Two strictly correlated electrons in a Gaussian dot with a power-law core

In the continuous plane, two electrons have a density ρ that is the sum of a part ∝ (1 + r²/4)⁻⁵, holding 1.5, and a part ∝ exp(−r²/4), holding 0.5. Pairs at distance d repel with w = 1/d − 1/√(d² + 16). V is the least mean repulsion of any plan, a joint distribution of the two positions with density ρ.

Bounds on the repulsion are rounded outwards (lower ones down, upper ones up). Gaps come from the printed numbers.

The distance is at most r₁ + r₂, with equality on opposite sides of the centre. Its mean is therefore at most ∫rρ ≈ 1.5·0.9817 + 0.5·1.772 ≈ 2.359, and as w is falling and convex, V ≥ w(∫rρ) ≥ 0.208. Convexity also makes it best to match small radii with large ones, since swapping partners brings two distances closer together whenever one pair has both larger radii. With N(r) the mean number within r, the optimal plan has N(r₁) = t and N(r₂) = 2 − t, for t uniform in (0, 1). The two radii meet at r = 1.00.

To bound its energy, cut t into K equal slices. Since w is convex, a pair's mean repulsion in a slice is at least w at its mean distance (Jensen), and at most the chord of w there, drawn across all distances that the positions' ranges allow (w at the least, if they are unbounded). For K = 5, with the chords from unrounded radii:
t | inner radius | outer radius | mean distance | repulsion ≥ | ≤
0 to 0.2 | 0 to 0.364 | 2.24 to ∞ | 0.2392 + 2.896 | 0.122 | 0.228
0.2 to 0.4 | 0.364 to 0.538 | 1.72 to 2.24 | 0.454 + 1.96 | 0.200 | 0.210
0.4 to 0.6 | 0.538 to 0.690 | 1.41 to 1.72 | 0.615 + 1.56 | 0.240 | 0.246
0.6 to 0.8 | 0.690 to 0.842 | 1.19 to 1.41 | 0.7657 + 1.296 | 0.262 | 0.268
0.8 to 1 | 0.842 to 1.00 | 1.00 to 1.19 | 0.921 + 1.09 | 0.273 | 0.277

Averaging over the slices, with the last upper bound standing for V in gap/V:
K | V ≥ | V ≤ | gap/V | time
1 | 0.208 | 0.755 | 247% | <0.01 s
2 | 0.215 | 0.351 | 61% | <0.01 s
5 | 0.2194 | 0.2458 | 12% | 0.01 s
20 | 0.22125 | 0.22372 | 1.1% | 0.03 s
100 | 0.221439 | 0.221648 | 0.094% | 0.1 s
500 | 0.2214577 | 0.2214811 | 0.011% | 0.7 s

The dual certificate is the Kantorovich potential u, with u′(r) = w′(r + f), where f is the partner's radius, and u(∞) = 0. Then u(r₁) + u(r₂) − w(d) is greatest on the plan, where it equals 0.570, so V = ∫ρu − 0.570. Uncertified values:
r | N(r) | f | w(r + f) | u(r) | u(f)
0.079 | 0.010 | 4.07 | 0.068 | 0.568 | 0.069
0.18 | 0.052 | 3.15 | 0.108 | 0.563 | 0.115
0.31 | 0.148 | 2.46 | 0.155 | 0.552 | 0.174
0.46 | 0.305 | 1.93 | 0.204 | 0.532 | 0.242
0.58 | 0.454 | 1.63 | 0.234 | 0.512 | 0.292
0.69 | 0.600 | 1.414 | 0.254 | 0.491 | 0.333
0.8 | 0.745 | 1.24 | 0.267 | 0.468 | 0.369
0.92 | 0.899 | 1.09 | 0.274 | 0.441 | 0.402
1 | 0.996 | 1.006 | 0.275 | 0.423 | 0.422
1.3 | 1.306 | 0.761 | 0.263 | 0.357 | 0.476
1.7 | 1.587 | 0.548 | 0.227 | 0.279 | 0.518
2.4 | 1.839 | 0.324 | 0.160 | 0.180 | 0.550